Conserved strings in a cluster–Ising model on an open chain of three sites

Each site has a spin ½ with Pauli matrices X, Y, Z, and a string is a product of these. Find the lowest eigenvalue E₀, and the next, of
  (a) H = −3X₁Z₂ − 3Z₁X₂Z₃ − 3Z₂X₃ − X₁X₂ − X₂X₃
  (b) H = −3X₁Z₂ − 4Z₁X₂Z₃ − 3Z₂X₃ − 3X₁X₂ − 3X₂X₃
  (c) H = −4X₁Z₂ − 2Z₁X₂Z₃ − 4Z₂X₃ + X₁X₂ + X₂X₃
  (d) H = −2X₁Z₂ − 2Z₁X₂Z₃ − 2Z₂X₃ + 3X₁X₂ + 3X₂X₃

Lower bounds are rounded down. Percentages come from the rounded numbers as printed.

(a) A sum Σ aP of mutually anticommuting strings squares to Σ a², so it is at least −√(Σ a²). Splitting the terms into such groups,
  −X₁X₂ − 3X₁Z₂ ≥ −√(1 + 9) = −√10
  −X₂X₃ − 3Z₂X₃ ≥ −√(1 + 9) = −√10
  −3Z₁X₂Z₃ ≥ −3
and E₀ ≥ −3 − 2√10 ≥ −9.3246.

The independent strings q₁ = X₁X₃ and q₂ = Y₁Y₂Z₃ commute with each other and with every term, so each can be set to ±1. Since Z₁X₂Z₃ = q₂·X₁Z₂, Z₂X₃ = q₁·X₁Z₂, X₂X₃ = q₁·X₁X₂,
  H = (−3 − 3q₂ − 3q₁)X₁Z₂ + (−1 − q₁)X₁X₂.
Here X₁Z₂ and X₁X₂ anticommute. In a sector their sum is traceless, and gives a square root with either sign.

Each row is a sector. Its lowest level is the constant, if any, minus the length of each vector of coefficients.
q₁ q₂ | coefficients of X₁Z₂, X₁X₂ | lowest level
+ + | (−9, −2) | −√85 ≈ −9.220
+ − | (−3, −2) | −√13 ≈ −3.606
− + | (−3, 0) | −3
− − | (3, 0) | −3

Each choice of the q's and of the roots' signs holds one state. So E₀ = −√85 ≈ −9.2195, with one state. The next level is −√13, and the gap is −√13 + √85 ≈ 5.6140. The first bound was 1.1% too low.

(b) Grouping the terms,
  −3X₁X₂ − 3X₁Z₂ ≥ −√(9 + 9) = −3√2
  −3X₂X₃ − 4Z₁X₂Z₃ ≥ −√(9 + 16) = −5
  −3Z₂X₃ ≥ −3
and E₀ ≥ −8 − 3√2 ≥ −12.2427.

As before,
  H = (−3 − 4q₂ − 3q₁)X₁Z₂ + (−3 − 3q₁)X₁X₂.

q₁ q₂ | coefficients of X₁Z₂, X₁X₂ | lowest level
+ + | (−10, −6) | −2√34 ≈ −11.662
+ − | (−2, −6) | −2√10 ≈ −6.325
− + | (−4, 0) | −4
− − | (4, 0) | −4

Each choice of the q's and of the roots' signs holds one state. So E₀ = −2√34 ≈ −11.6619, with one state. The next level is −2√10, and the gap is −2√10 + 2√34 ≈ 5.3373. The first bound was 5.0% too low.

(c) Grouping the terms,
  X₁X₂ − 4X₁Z₂ ≥ −√(1 + 16) = −√17
  X₂X₃ − 4Z₂X₃ ≥ −√(1 + 16) = −√17
  −2Z₁X₂Z₃ ≥ −2
and E₀ ≥ −2 − 2√17 ≥ −10.2463.

As before,
  H = (−4 − 2q₂ − 4q₁)X₁Z₂ + (1 + q₁)X₁X₂.

q₁ q₂ | coefficients of X₁Z₂, X₁X₂ | lowest level
+ + | (−10, 2) | −2√26 ≈ −10.198
+ − | (−6, 2) | −2√10 ≈ −6.325
− + | (−2, 0) | −2
− − | (2, 0) | −2

Each choice of the q's and of the roots' signs holds one state. So E₀ = −2√26 ≈ −10.1980, with one state. The next level is −2√10, and the gap is −2√10 + 2√26 ≈ 3.8735. The first bound was 0.47% too low.

(d) Grouping the terms,
  3X₁X₂ − 2X₁Z₂ ≥ −√(9 + 4) = −√13
  3X₂X₃ − 2Z₂X₃ ≥ −√(9 + 4) = −√13
  −2Z₁X₂Z₃ ≥ −2
and E₀ ≥ −2 − 2√13 ≥ −9.2112.

As before,
  H = (−2 − 2q₂ − 2q₁)X₁Z₂ + (3 + 3q₁)X₁X₂.

q₁ q₂ | coefficients of X₁Z₂, X₁X₂ | lowest level
+ + | (−6, 6) | −6√2 ≈ −8.485
+ − | (−2, 6) | −2√10 ≈ −6.325
− + | (−2, 0) | −2
− − | (2, 0) | −2

Each choice of the q's and of the roots' signs holds one state. So E₀ = −6√2 ≈ −8.4853, with one state. The next level is −2√10, and the gap is 6√2 − 2√10 ≈ 2.1607. The first bound was 8.6% too low.